Three electrons in a double well, in one dimension

Three electrons (ħ = m = 1) move in the continuum on the whole line, in the potential v(x) = −4/cosh²(x + 1.5) − 5/cosh²(x − 1.5). They have the softened Coulomb repulsion w(r) = 0.5/√(r² + 0.25). E is the lowest doublet, and E′ the lowest quartet.

Bounds, including those on v, orbital energies and Onsager's cost, are rounded outwards (lower ones down, upper ones up). Gaps and the percentage recovered come from the printed numbers.

Cutting the line at ±7 with Neumann conditions can only lower E, and v ≥ −0.001 outside. With one, two or three electrons out there, their repulsion dropped and the rest bounded as below, the energy is at least −6.727 − 0.001 = −6.728, −3.715 − 2 × 0.001 = −3.717 or −3 × 0.001 = −0.003. So a lower bound for |x| < 7 holds on the whole line, up to −6.728.

Inside the cuts, orbitals 1 to 5 have energies of at least −3.715, −2.903, −1.657, −0.993, −0.246. Dropping w gives E ≥ −2 × 3.715 − 2.903 = −10.333.

Onsager: w is positive definite, so the three electrons with countercharges 0.9 and 1.6 at −1.5 and 1.5 have energy ≥ 0, self-terms included. In place of their repulsion, v gains 0.9w(|x + 1.5|) + 1.6w(|x − 1.5|), at a cost of ½(3 + 0.9² + 1.6²)w(0) + 1.44w(3) ≤ 3.422. The new levels inside the cuts give E ≥ −2 × 2.300 − 1.924 − 3.422 = −9.946, recovering 36% of w's effect (about 1.07).

A preliminary trial state gives E ≤ −9.26. Bazley's inequality w ≥ P[P(w + c)⁻¹P]⁻¹P − c holds for any projection P and shift c > 0. If P keeps the orbital products with energy under the cutoff −9.26 + 3c, all others stay at or above −9.26, and a finite matrix gives the bound. Projected singly, the pairs in the orbitals (1,1,2), even or odd under exchange, would trade means for harmonic means:
pair | number | ⟨w⟩ | 1/⟨1/(w + 0.05)⟩ − 0.05
(1,1) even | 1 | 0.716 | 0.640
(1,2) odd | 1.5 | 0.185 − 0.003 ≈ 0.182 | 0.172
(1,2) even | 0.5 | 0.185 + 0.003 ≈ 0.188 | 0.173
First order is about −10.333 + 0.716 + 1.5 × 0.182 + 0.5 × 0.188 ≈ −9.250. The cutoff −9.11 keeps two doublets and gives −9.344. The best trial state's main configurations in the first eight orbitals have these uncertified weights.
orbitals | energy | in that matrix's lowest state | in the best trial state
(1,1,2) | −2 × 3.715 − 2.903 = −10.333 | 1.0000 | 0.9946
(1,1,3) | −2 × 3.715 − 1.657 = −9.087 | left out | 0.0020
(1,1,4) | −2 × 3.715 − 0.993 = −8.423 | left out | 0.0008
(1,2,5) | −3.715 − 2.903 − 0.246 = −6.864 | left out | 0.0006
(1,2,4) | −3.715 − 2.903 − 0.993 = −7.611 | left out | 0.0005
(2,3,3) | −2.903 − 2 × 1.657 = −6.217 | left out | 0.0005
all others | – | under 0.0005 | 0.0010

Rayleigh–Ritz with walls at ±7 gives upper bounds, and gaps are relative to w's effect, 1.07.
c | cutoff | Neumann states | lower | upper | gap | time
0.05 | −9.11 | 2 | −9.344 | −9.248 | 9.0% | 40 ms
0.5 | −7.76 | 6 | −9.296 | −9.253 | 4.0% | 40 ms
1 | −6.26 | 27 | −9.278 | −9.257 | 2.0% | 50 ms
2 | −3.26 | 132 | −9.2662 | −9.2618 | 0.41% | 70 ms
3 | −0.26 | 400 | −9.2642 | −9.2624 | 0.17% | 0.15 s
5 | 5.74 | 1470 | −9.26321 | −9.26280 | 0.038% | 1.6 s
With fewer states, Neumann cuts at ±2 give −10.604 inside but only −12.098 outside, and walls there give −6.860. Neumann cuts at ±3 give −9.349 inside and −7.682 outside, and walls there give −9.185. Altogether −9.26321 ≤ E ≤ −9.26280.

The same method encloses the other state.
state | bound without w (inside the cuts) | main orbitals and weight | lower | upper | minus E
lowest quartet | −8.275 | (1,2,3), 99% | −7.464101 | −7.464036 | [1.798699, 1.799174]

Other repulsions give:
w | E | E′ − E
0.05/√(r² + 0.25) | [−10.22343, −10.22339] | [2.03122, 2.03129]
0.125/√(r² + 0.25) | [−10.06184, −10.06167] | [1.99205, 1.99231]
0.25/√(r² + 0.25) | [−9.79407, −9.79353] | [1.92698, 1.92781]
0.75/√(r² + 0.25) | [−8.7414, −8.7384] | [1.6699, 1.6745]